A two-dimensional donor with Rashba and Dresselhaus couplings, in an in-plane Zeeman field

In effective atomic units, H = ½p² + 2σ_xp_y − σ_yp_x − 2σ_x − 1/r, with Pauli matrices σ. The Rashba and Dresselhaus constants are 1.5 and 0.5, with x along [110]. Enclose E, the lowest level with even parity under x → −x combined with σ_x, in the 2D continuum.

Bounds are rounded outwards (lower ones down, upper ones up), and each ε up to which W ≥ 0 is proved is rounded down. Gaps and percentages come from the printed numbers.

Without the attraction, H₀ has the lowest band ½p² − √((2p_y − 2)² + p_x²). At its minimum the spin lies along the field, and the energy is E₀ = −2²/2 − 2 = −4. Below, a label (m, spin) stands for its normalized projection on the mirror sector, so that m = 0 with ↑ has the spinor (|↑⟩ + |↓⟩)/√2.

Absorbing the coupling into a matrix gauge field costs at most (1 + 4)/2, so the diamagnetic inequality gives E ≥ −2 − 2.5 − 2 = −6.5. Giving 0.245p² to the attraction puts its lowest level in this sector, n = 1/2, at −2/0.49. Then the band of H₀ − 0.245p² starts at −2²/1.02 − 2 = −302/51. Together, E ≥ −10.004. From above, the trial function e^(−λr) with n, m, spin = 1/2, 0, ↑ has ⟨H⟩ = 0.5λ² − 2λ − 2, and λ = 2 gives E ≤ −4.

To prove E ≥ ε, show that H − ε has no negative eigenvalue. For a share t of the kinetic energy, write H − ε = [t(p² + λ²)/2 − 1/r] + W. The bracket is diagonal in the Sturmians, which are Coulomb functions with the common exponent λ and ⟨1/r⟩ = 1. Its entries are tλn − 1, with n = radial nodes + |m| + ½, so only the first few are negative. If W ≥ 0, then W ≥ WP(PWP)⁻¹PW for any projector P (Aronszajn), and with P on a few Sturmians that leaves a finite matrix. For one function φ, with w = ⟨s, Wφ⟩ on each Sturmian s, the determinant changes sign, so that one negative eigenvalue is lifted, if ⟨φ, Wφ⟩ + Σw²/(tλn − 1) < 0. Sturmians left out of a table have w = 0.

Take t = 0.4, λ = 3 and ε = −7.3. Then the band of H₀ − 0.2p² starts at −2²/1.2 − 2 = −16/3. That is at least ε + tλ²/2 = −5.5, so W ≥ 0. For the single Sturmian φ with n, m, spin = 1/2, 0, ↑,
  Wφ = [0.9/r + 2.8 + 2σ_xp_y − σ_yp_x − 2σ_x]φ.
The table has each operator's element between s and φ at λ = 1. By scaling, w is their sum with the weights 2.8/3 ≈ 0.93333, 2, −1 and −2/3 ≈ −0.66667, plus 0.9 for s = φ.
s (n, m, spin) | overlap | σ_xp_y | σ_yp_x | σ_x | w | tλn − 1 | w²/(tλn − 1)
1/2, 0, ↑ | 1/2 | 0 | 0 | 1/2 | 1.033 | −0.4 | −2.668
3/2, 0, ↑ | −1/2 | 0 | 0 | −1/2 | −0.1333 | 0.8 | 0.02221
3/2, 1, ↑ | 0 | √2/4 | √2/4 | 0 | 0.3536 | 0.8 | 0.1563
3/2, 1, ↓ | 0 | √2/4 | −√2/4 | 0 | 1.061 | 0.8 | 1.407
The last column and ⟨φ, Wφ⟩ = 1.033 add up to −0.049 < 0. That lifts the bracket's only negative entry, so E ≥ −7.3.

A mixture φ = Σ c·s does better, at t = 0.31, λ = 3 and ε = −6.43. Then the band of H₀ − 0.155p² starts at −2²/1.38 − 2 = −338/69. That covers ε + tλ²/2 = −5.035. With ⟨X⟩ for ⟨s, Xφ⟩ at λ = 3,
  w = ⟨s, Wφ⟩ = 2.07·n·c + 1.93⟨1⟩ + 2⟨σ_xp_y⟩ − ⟨σ_yp_x⟩ − 2⟨σ_x⟩.
s (n, m, spin) | c | ⟨1⟩ | ⟨σ_xp_y⟩ | ⟨σ_yp_x⟩ | ⟨σ_x⟩ | w | tλn − 1 | w²/(tλn − 1)
1/2, 0, ↑ | 8 | 1.3333 | −1.0607 | 0.35355 | 1.3333 | 5.7117 | −0.535 | −60.979
3/2, 0, ↑ | 0 | −1.33333 | 0 | 0 | −1.33333 | 0.093333 | 0.395 | 0.0221
3/2, 1, ↑ | −1 | −0.500000 | 2.82843 | 2.82843 | −1.00000 | 0.75843 | 0.395 | 1.4562
3/2, 1, ↓ | −2 | −1.0000 | 2.8284 | −2.8284 | −0.50000 | 1.3452 | 0.395 | 4.5812
5/2, 0, ↑ | 0 | 0 | 1.06066 | −0.353553 | 0 | 2.4749 | 1.325 | 4.6227
5/2, 1, ↑ | 0 | 0.28868 | 0 | 0 | 0.57735 | −0.59755 | 1.325 | 0.269
5/2, 1, ↓ | 0 | 0.57735 | 0 | 0 | 0.28868 | 0.53693 | 1.325 | 0.218
5/2, 2, ↑ | 0 | 0 | −1.7321 | −1.7321 | 0 | −1.7321 | 1.325 | 2.2643
5/2, 2, ↓ | 0 | 0 | −0.86603 | 0.86603 | 0 | −2.5981 | 1.325 | 5.0944
Here Σ cw = 42.24 and the last column sums to −42.45. Their total is negative, so E ≥ −6.43.

Now P takes all Sturmians with n ≤ N. The upper bound is Rayleigh–Ritz's in the same shells, with its own λ, and both are checked in interval arithmetic.
N | functions | λ | t | lower | upper | gap/binding | seconds, given λ
1/2 | 1 | 3 | 0.4 | −7.3 | −4.0 | 1.5 | 0.009
3/2 | 4 | 3 | 0.32 | −6.39 | −5.74 | 0.30 | 0.009
5/2 | 9 | 3 | 0.296 | −6.181 | −6.052 | 0.061 | 0.01
9/2 | 25 | 3 | 0.29 | −6.1330 | −6.1281 | 0.0023 | 0.01
13/2 | 49 | 3 | 0.29 | −6.131237 | −6.13108 | 7.4e-5 | 0.01
19/2 | 100 | 3 | 0.29 | −6.13118344 | −6.13118261 | 3.9e-7 | 0.02
The binding energy obeys 2.13118261 ≤ E₀ − E ≤ 2.13118344, and relative gaps use its lower end. The earlier lower bounds fall short of the best upper one by 17% (diamagnetic inequality), 182% (shared kinetic energy), 55% (one-function projection) and 14% (mixture).

Perturbation theory from −2 adds −2 at first order, and −2.5 (|m| = 1) at second order. Its total, −6.500, is below the best lower bound by 17% of the binding energy.

Keeping only the lowest angular momenta, at N = 13/2 and the same λ, with t searched afresh:
max abs(m) | its weight in ψ at N = 19/2 (uncertified) | lower | upper
0 | 0.6315 | −7.2 | −3.9
1 | 0.3075 | −6.31 | −5.87
2 | 0.0508 | −6.167 | −6.088
3 | 0.0086 | −6.1361 | −6.1244
4 | 0.0013 | −6.13192 | −6.1300

At N = 13/2 and λ = 3, a small t leaves more Sturmians with tλn < 1, and a large t makes W ≥ 0 fail sooner:
t | 1/(tλ) | W ≥ 0 is proved up to ε = | lower
0.03 | 11.1 | −4.197 | none found
0.07 | 4.76 | −4.466 | −6.1332
0.2 | 1.67 | −5.400 | −6.13139
0.29 | 1.15 | −6.122 | −6.131237
0.57 | 0.585 | −9.217 | −9.22

The best Ritz function's moments (uncertified), with the first trial's in brackets, are ⟨1/r⟩ ≈ 4.19 (4.00), ⟨r⟩ ≈ 0.472 (0.500), ⟨σ_xp_y⟩ ≈ −1.94 (0), ⟨σ_yp_x⟩ ≈ 0.279 (0) and ⟨σ_x⟩ ≈ 0.978 (1.00).

Other levels, bounded the same way:
sector | level | lower | upper | level − E ≥ | ≤
odd mirror parity | 1 | −4.2624 | −4.2621 | 1.8687 | 1.8691

The sector's lowest level of H + gσ_x is concave in g, and its slope is the mean ⟨σ_x⟩. So the chords between lower bounds at ±g and E ≤ −6.13118261 enclose that mean.
g | lower at g | lower at −g | mean ≥ | ≤
0.6 | −5.54582659 | −6.71954262 | 0.9755 | 0.9807
0.06 | −6.07249344 | −6.18990295 | 0.97815 | 0.97868
0.006 | −6.12531310 | −6.13705409 | 0.97825 | 0.97858